Certifying the spin gap of a seven-site cluster with 13 bonds in the Hubbard model

The seven sites have one orbital each, and the 13 bonds are 1–2–3–4–5–6, 1–3, 1–5, 1–7, 2–5, 2–7, 3–6, 3–7 and 4–6. The Hamiltonian is H = −t Σ hᵢⱼ + U Σ nᵢ↑nᵢ↓, where hᵢⱼ = Σσ (c†ᵢσ cⱼσ + h.c.) hops along a bond. Here t = −1 and U = 1, so energies are in units of |t|.

For nine electrons in this finite lattice model, E(S) is the lowest energy with total spin S. Which spin lies lowest, and by how much?

Bounds are rounded outwards (lower ones down, upper ones up). Gaps and percentages come from the rounded numbers.

The one-electron levels are −2.379, −1.193, −1 (twice), 0.245, 1.507 and 3.819, so nine free electrons leave an open shell, with one in the orbital at 0.245. Site by site, the frontier orbital is (0.24, 0.24, −0.55, −0.16, 0.67, −0.16, −0.30) at 0.245.

S | multiplets | free electrons | E(S) ≤ (numerical eigenvector)
1/2 | 490 | −10.90 | −8.136
3/2 | 224 | −8.39 | −5.912
5/2 | 21 | −3.57 | −1.571

The trial states suggest Δ = E(3/2) − E(1/2) ≈ 2.224, but a positive lower bound on Δ needs a lower bound on E(3/2) above −8.136. We minimize ⟨H⟩ over moments for which ⟨A†B⟩ is a positive semidefinite matrix, and verify the dual solution in interval arithmetic. The sector enters as ⟨A†Z⟩ = 0 for Z = Σnᵢ − 9 and the total Sᶻ − S and S⁺, which annihilate a multiplet's top state. Moments are averaged over the four permutations of the sites that preserve H. Rung 0 draws A and B from 1, cᵢσ, nᵢ, nᵢ↑nᵢ↓, cᵢ↑cᵢ↓ and the spins Sᵢ, and each later rung adds a family, all together with adjoints, spin-rotated images and i ↔ j.

rung | added | moments | seconds | E(1/2) ≥ | E(3/2) ≥ | Δ ≥ | Δ ≤
0 | – | 165 and 165 | 0.1 | −8.899 | −6.391 | 1.745 | 2.987
1 | nᵢ↓cᵢ↑ on the 7 sites | 233 and 233 | 0.2 | −8.184 | −5.947 | 2.189 | 2.272
2 | Sᶻᵢcⱼ↑ + S⁻ᵢcⱼ↓ on the 13 bonds | 678 and 678 | 0.8 | −8.153 | −5.925 | 2.211 | 2.241
3 | Sᶻᵢcₖ↑ + S⁻ᵢcₖ↓ on the 8 pairs i, k two bonds apart | 1071 and 1071 | 2.2 | −8.145 | −5.922 | 2.214 | 2.233

Rung 0 is the first to prove Δ > 0, and the last bracket is 0.85% as wide as the expected gap. For the other spins, a certified diagonalization gives E(5/2) ≥ −1.572. So the ground state is a doublet, and these bounds put every other spin at least 2.214 higher. Here the sectors are small enough for verified Cholesky factorizations of H − E. With the numerical eigenvectors they give −8.1364 ≤ E(1/2) ≤ −8.1363 and −5.9128 ≤ E(3/2) ≤ −5.9127, so 2.2235 ≤ Δ ≤ 2.2237. The differences of each rung's two lower bounds, 2.237, 2.228 and 2.223 from rung 1 on, are only estimates. At rung 3, a rotation-invariant mixture with only ⟨S²⟩ ≥ 15/4 has 484 moments and gives E(3/2) ≥ −7.094, a loss of 1.172. Keeping Sᶻ = 3/2 but dropping the condition on S⁺ gives −5.922, with no loss at these digits.

Some uncertified moments at rung 3, beside the symmetry-averaged trial states', are:

moment | S = 1/2, optimum | S = 1/2, trial | S = 3/2, optimum | S = 3/2, trial
⟨Sᶻ₁⟩ | 0.025 | 0.024 | 0.069 | 0.065
⟨Sᶻ₃⟩ | 0.159 | 0.160 | 0.143 | 0.143
⟨Sᶻ₄⟩ | 0.004 | 0.003 | 0.408 | 0.413
⟨Sᶻ₅⟩ | 0.239 | 0.242 | 0.270 | 0.271
⟨Sᶻ₇⟩ | 0.044 | 0.044 | 0.133 | 0.131
⟨h₁₂⟩ | −1.217 | −1.219 | −1.039 | −1.052
⟨h₁₃⟩ | −0.512 | −0.511 | −0.548 | −0.550
⟨h₁₅⟩ | −0.601 | −0.600 | −0.773 | −0.775
⟨h₁₇⟩ | −0.970 | −0.973 | −0.733 | −0.736
⟨h₃₄⟩ | −0.733 | −0.734 | −0.670 | −0.670
⟨h₃₇⟩ | −0.939 | −0.936 | −0.989 | −0.993
⟨h₄₅⟩ | −0.776 | −0.774 | −0.468 | −0.466
⟨h₄₆⟩ | −1.488 | −1.491 | 0.069 | 0.090
electrons per orbital at −2.379 | 1.997 | 1.997 | 1.998 | 1.998
electrons per orbital at −1.193 | 1.995 | 1.996 | 1.994 | 1.998
electrons per orbital at −1.000 | 1.993 | 1.994 | 1.502 | 1.499
electrons per orbital at 0.245 | 1.000 | 1.000 | 1.002 | 1.001
electrons per orbital at 1.507 | 0.017 | 0.014 | 0.990 | 0.994

For other values of U the first rungs give these lower bounds on Δ.

U | E(1/2) ≤ | E(3/2) ≤ | difference | rung 1 | rung 2 | rung 3
−8 | −37.571 | −30.877 | 6.694 | 6.103 | 6.365 | 6.432
−2 | −16.840 | −13.751 | 3.089 | 2.980 | 3.034 | 3.050
2 | −5.501 | −3.518 | 1.983 | 1.866 | 1.948 | 1.956
4 | −0.544 | 1.068 | 1.612 | 1.292 | 1.531 | 1.548
8 | 8.569 | 9.739 | 1.170 | 0.578 | 1.025 | 1.053
16 | 25.501 | 26.304 | 0.803 | 0.033 | 0.601 | 0.641